A one-dimensional complex A₂BC with contact forces

The real line holds two bosons A of mass 9 and charge −1, one particle B of mass 9 and charge 1 and one particle C of mass 1 and charge 1. H = Σpᵢ²/2mᵢ + Σgᵢⱼδ(xᵢ − xⱼ) over six pairs (ħ = 1), with the charges' products g(AA) = 1, g(AB) = −1, g(AC) = −1 and g(BC) = 1. Is A₂BC stable, and where is the bottom E of its spectrum?

Decimal bounds are rounded outwards (lower ones down, upper ones up). Percentages come from the printed bounds.

A pair of reduced mass μ has the cusp exp(−κ|x|), with κ = −μg: κ(AA) = −1 × 9/2 = −9/2, κ(AB) = 1 × 9/2 = 9/2, κ(AC) = 1 × 9/10 = 9/10 and κ(BC) = −1 × 9/10 = −9/10. So AB is bound at −½ × 9/2 × 1 = −9/4 and AC is bound at −½ × 9/10 × 1 = −9/20.

Hall–Post: the internal kinetic energy is the sum of the pairs' relative ones with weights (mᵢ + mⱼ)/28, and each weight divides that pair's energy. Dropping the AA and BC repulsion leaves E ≥ −2 × (9/4)/(9/14) − 2 × (9/20)/(5/14) = −238/25 = −9.5200.

Barta: E is at least the least Hψ/ψ of any positive ψ. The product ψ of the six cusps cancels every δ, and decays in each gap at the rate a = Σκ of the pairs spanning it. With vᵢ = −∂ᵢ ln ψ/mᵢ, the six orderings up to reflection have
ordering | a | v | Hψ/ψ = −Σ½mv²
AABC | 9/10, 54/5, 9/10 | −1/10, −11/10, 11/10, 9/10 | −9/200 − 1089/200 − 1089/200 − 81/200 = −567/50
AACB | 9/10, 54/5, 81/10 | −1/10, −11/10, 27/10, 9/10 | −9/200 − 1089/200 − 729/200 − 729/200 = −639/50
ABAC | 9/10, 0, 9/10 | −1/10, 1/10, −1/10, 9/10 | −9/200 − 9/200 − 9/200 − 81/200 = −27/50
ABCA | 9/10, 0, 9/10 | −1/10, 1/10, −9/10, 1/10 | −9/200 − 9/200 − 81/200 − 9/200 = −27/50
ACAB | 9/10, 0, 81/10 | −1/10, 9/10, −9/10, 9/10 | −9/200 − 81/200 − 729/200 − 729/200 = −387/50
BAAC | 81/10, 0, 9/10 | −9/10, 9/10, −1/10, 9/10 | −729/200 − 729/200 − 9/200 − 81/200 = −387/50
The least value, in AACB, proves E ≥ −639/50 = −12.7800. The rate between AB and AC is 0, so ψ is not normalizable and is no trial state.

The v need not be a gradient. Squaring ∂ᵢ + mᵢvᵢ proves E ≥ −max Σ½mv² whenever the separation speeds of two neighbours, before and after their exchange, add up to at least −2g: −2 for AA, 2 for AB, 2 for AC and −2 for BC. The optimum rounds to this, with v reversed and negated in mirror images.
ordering | v | Σ½mv²
AABC | 0, −0.72, 0.66, 0.5 | 4.418
AACB | 0, −0.59, 2.18, 0.34 | 4.46285
ABAC | −0.7, −0.03, 0.59, 1.19 | 4.48355
ABCA | −0.72, 0.2, −0.8, 0.6 | 4.4528
ACAB | −0.52, 0.46, −0.31, 0.77 | 4.4231
BAAC | −0.66, 0.67, −0.1, 0.92 | 4.44845
In BAAC, for instance, BA has 1.33 + 0.67 = 2 with ABAC, AA has 2 × (−0.77) = −1.54 and AC has 1.02 + 0.98 = 2 with BACA. Hence E ≥ −4.48355.

For an upper bound, let the rate in a gap depend freely on the two groups that it separates: a = 3.6 for A–ABC, 7 for B–A₂C, 1 for C–A₂B, 9.2 for A₂–BC and 2.9 for AB–AC.
ordering | probability, rounded to sum to 1 | v | Σ½mv² | contacts Σga
AABC | 0.1373 | −0.4, −28/45, 41/45, 1 | 6.698 | 3.6 − 9.2 + 1 = −4.6
AACB | 0.0196 | −0.4, −28/45, 2.2, 7/9 | 7.604 | 3.6 − 9.2 + 7 = 1.4
ABAC | 0.4357 | −0.4, 7/90, 19/90, 1 | 1.448 | −3.6 − 2.9 − 1 = −7.5
ABCA | 0.1210 | −0.4, 7/90, −0.7, 0.4 | 1.712 | −3.6 + 2.9 − 3.6 = −4.3
ACAB | 0.0623 | −0.4, 0.7, −41/90, 7/9 | 4.621 | −3.6 − 2.9 − 7 = −13.5
BAAC | 0.2241 | −7/9, 41/90, 19/90, 1 | 4.357 | −7 + 2.9 − 1 = −5.1
The unrounded entries give E ≤ −3.2045, and sums of 3, 8 and 24 such functions, with identical particles told apart and then symmetrized, give −3.4288, −3.4728 and −3.5122 (1.2 s).

Against E ≤ −3.5122, relative gaps are 171% for Hall–Post, 264% for Barta and 27% for the unrounded v, whose bound is −4.4491 (40 ms). Dropping the AA repulsion lowers that to −5.384. Dropping the BC repulsion lowers that to −5.304.

The same bound on the fragments gives thresholds of at least −4.0001 for C + A₂B, −27/10 for AB + AC, at least −2.2836 for A + ABC, at least −1.2023 for B + A₂C and 0 for A₂ + BC. The upper bound is not below the value for C + A₂B, so stability is left open.